Ranking 4 shapes of H₆⁵⁺

Shape I: Sites 1–6 are fixed at (0,0,0), (0,1,0), (0,1,1), (1,1,1), (1,2,1) and (2,1,1), in units of 1.4.
Shape II: Sites 1–6 are fixed at (0,0,1), (0,1,1), (1,1,0), (1,1,1), (1,2,0) and (2,1,1), in units of 1.4.
Shape III: Sites 1–6 are fixed at (0,0,1), (0,1,1), (1,1,0), (1,1,1), (2,0,1) and (2,1,1), in units of 1.4.
Shape IV: Sites 1–6 are fixed at (0,0,1), (0,1,1), (1,0,1), (1,1,0), (1,1,1) and (2,1,1), in units of 1.4.
Each site holds a proton. An electron in ℝ³ has H = −½Δ − Σ Zᵢ/rᵢ in atomic units, Zᵢ being the 6 charges and rᵢ its distances to them. How do I, II, III and IV rank by the ground energy E, and by E + U with the nuclear repulsion U?

Bounds are rounded outwards (lower ones down, upper ones up). Differences and the percentage come from the printed bounds.

First, each one's point group, its repulsion, and the upper bound from an atomic orbital exp(−Zᵢrᵢ) on the best site:
I (C₁): U = 5/1.4 + 4/√3.92 + 2/√5.88 + 1/2.8 + 1/√9.8 + 2/√11.76 is in [7.6763, 7.6764]. Site 4 feels the potential 3/1.4 + 1/1.98 + 1/2.42 ≈ 3.06, and gives E ≤ −3.20.
II (C₁): U = 5/1.4 + 4/√3.92 + 3/√5.88 + 1/2.8 + 1/√9.8 + 1/√11.76 is in [7.7970, 7.7971]. Site 4 feels the potential 3/1.4 + 2/1.98 ≈ 3.15, and gives E ≤ −3.28.
III (Cs): U = 5/1.4 + 4/√3.92 + 2/√5.88 + 2/2.8 + 2/√9.8 is in [7.7696, 7.7697]. Site 4 is as in II.
IV (C₁): U = 6/1.4 + 6/√3.92 + 1/√5.88 + 1/2.8 + 1/√9.8 is in [8.4051, 8.4052]. Site 5 feels the potential 4/1.4 + 1/1.98 ≈ 3.36, and gives E ≤ −3.41.

By Lieb's monotonicity theorem, E can't fall if none of the 15 distances shrinks.
E(IV) ≤ E(I): sending IV's sites 1–6 to I's 2, 1, 3, 5, 4, 6 stretches R₂₄ from 1.98 to 3.43, R₂₅ from 1.4 to 2.42, R₂₆ from 2.8 to 3.43 and R₃₆ from 1.98 to 2.8.

Write E = −k²/2. Relative to −½Δ + k²/2, each k/rᵢ has the eigenvalue 1/n on the nth shell of Sturmians (hydrogen orbitals with exponent k) about its site. Raising these to 1/(N+1) past shell N can only strengthen the attraction, and dropping them only weaken it, so finite matrices enclose E (Birman–Schwinger). The table has these enclosures, and how many of the 6 pairs they order.
N | I | II | III | IV | by E | by E+U | time
2 | [−4.17, −2.44] | [−4.19, −2.50] | [−4.17, −2.46] | [−4.30, −2.72] | 0 | 0 | 60 ms
4 | [−3.65, −3.43] | [−3.72, −3.54] | [−3.68, −3.49] | [−3.93, −3.80] | 3 | 3 | 0.1 s
6 | [−3.614, −3.578] | [−3.692, −3.663] | [−3.649, −3.618] | [−3.904, −3.880] | 6 | 5 | 0.5 s
8 | [−3.607, −3.593] | [−3.686, −3.673] | [−3.643, −3.629] | [−3.899, −3.887] | 6 | 6 | 3.6 s

With the best bounds above, the differences in E are II − IV in [0.201, 0.226], III − II in [0.030, 0.057] and I − III in [0.022, 0.050]. So IV < II < III < I. The widest enclosure is 5.0% of the least difference between IV and I, 0.28. The differences in E + U are II − I in [0.027, 0.055], III − II in [0.002, 0.030] and IV − III in [0.365, 0.392]. So I < II < III < IV. II beats III although its nuclei repel more.